The magnetization curve of the spin-½ Heisenberg ladder with decorated rungs

Each cell n ∈ ℤ has spins aₙ, bₙ and cₙ of length ½ (ħ = 1), and

H = H₀ − h Sᶻ_total, with H₀ = Σₙ [aₙ·aₙ₊₁ + cₙ·cₙ₊₁ + aₙ·bₙ + bₙ·cₙ].

Bound M, the ground state's Sᶻ per cell, for h ≥ 0.

Bounds on energies, M and h are rounded outwards (lower ones down, upper ones up). Widths come from the printed bounds.

Let e(h) be the ground-state energy per cell. At h = 2, the translates of

K = a₂·a₃ + c₁·c₂ + a₂·b₂ + b₂·c₂ − 1.25 aᶻ₂ − 0.75 aᶻ₃ − 2 bᶻ₂ − 0.75 cᶻ₁ − 1.25 cᶻ₂

add up to H. The lowest sectors of K begin at −1.476 for total Sᶻ = −½ (10 states), −2.651 for ½ (10), −2.451 for 3/2 (5) and −2 for 5/2 (1). So e(2) ≥ −2.651.

Below, L ≤ e comes in the same way from clusters of up to ten spins, with the best added operator that cancels between translates. These are separate certificates, which are not printed, and L(2) = −2.392 improves on the bound from K. A matrix-product state with ⟨H₀⟩ ≤ ε and magnetization m (both rounded safely) gives e ≤ U = ε − hm, rounded up. Reversing all spins shows that M ≥ 0 for h > 0. A ground state at h is a trial state at h′, so (h′ − h)M ≤ U(h) − L(h′), and the best h′ on each side gives the last column. A cluster certificate proves M = 1.5 for h > 2.781.

h | ε | m | U | L | proved M
0 | −1.5372 | 0 | −1.5372 | −1.591 | within ±0.14
0.25 | −1.5303 | 0.0512 | −1.5431 | −1.593 | 0 to 0.23
0.5 | −1.4965 | 0.1388 | −1.5659 | −1.605 | 0 to 0.35
0.75 | −1.418 | 0.2635 | −1.6156 | −1.655 | 0.04 to 0.50
1 | −1.2969 | 0.4019 | −1.6988 | −1.74 | 0.18 to 0.63
1.25 | −1.1904 | 0.5 | −1.8154 | −1.862 | 0.32 to 0.75
1.5 | −1.0328 | 0.6136 | −1.9532 | −2.009 | 0.42 to 0.88
1.75 | −0.8453 | 0.729 | −2.121 | −2.188 | 0.51 to 0.97
2 | −0.6256 | 0.8461 | −2.3178 | −2.392 | 0.61 to 1.06
2.25 | −0.3443 | 0.9783 | −2.5454 | −2.615 | 0.71 to 1.18
2.5 | 0.0615 | 1.1486 | −2.81 | −2.844 | 0.83 to 1.30
2.75 | 0.747 | 1.4086 | −3.1266 | −3.134 | 1.13 to 1.494
3 | 1 | 1.5 | −3.5 | −3.5 | 1.5

The trial magnetization rises at every step of this grid until it saturates.

At h = 1.5, the rows 1 and 2 give (−1.74 + 1.9532)/0.5 ≤ M ≤ (−1.9532 + 2.392)/0.5. That interval depends on the cluster (a run of sites in the order a₁, b₁, c₁, a₂, …) as follows. The row c₁…a₃ beats the −2.651 of K on the same cluster, because K has only simple weights and no other added operator.

best of up to three clusters of each length, by the sum of both L | L(1) | L(2) | M(1.5) | width, as a part of saturation | time
c₁…a₃ | −2.204 | −2.647 | 0 to 1.39 | 93% | 0.1 s
a₁…c₂ | −2.131 | −2.631 | 0 to 1.36 | 91% | 0.1 s
a₁…a₃ | −1.934 | −2.536 | 0.03 to 1.17 | 76% | 0.3 s
c₁…a₄ | −1.768 | −2.445 | 0.37 to 0.99 | 41% | 0.7 s
b₁…a₄ | −1.754 | −2.435 | 0.39 to 0.97 | 39% | 2 s
first table (up to 10 spins) | −1.74 | −2.392 | 0.42 to 0.88 | 31% | 15 s

The rounded table can't prove an exactly flat plateau, but it limits how wide one can be. A state of magnetization M has ⟨H₀⟩ ≥ L + hM for every row of the first table. To be a ground state it must lie at or below every trial energy, which is possible only between the fields listed here for chosen values of M.

M | ⟨H₀⟩ ≥ | lowest h | highest h
0 | −1.591 | 0 | (−1.418 + 1.591)/0.2635 ≤ 0.66
1/2 | −1.237 | (−1.237 + 1.418)/(0.5 − 0.2635) ≥ 0.76 | (−0.8453 + 1.237)/(0.729 − 0.5) ≤ 1.72
1 | −0.344 | (−0.344 + 0.8453)/(1 − 0.729) ≥ 1.84 | (0.747 + 0.344)/(1.4086 − 1) ≤ 2.68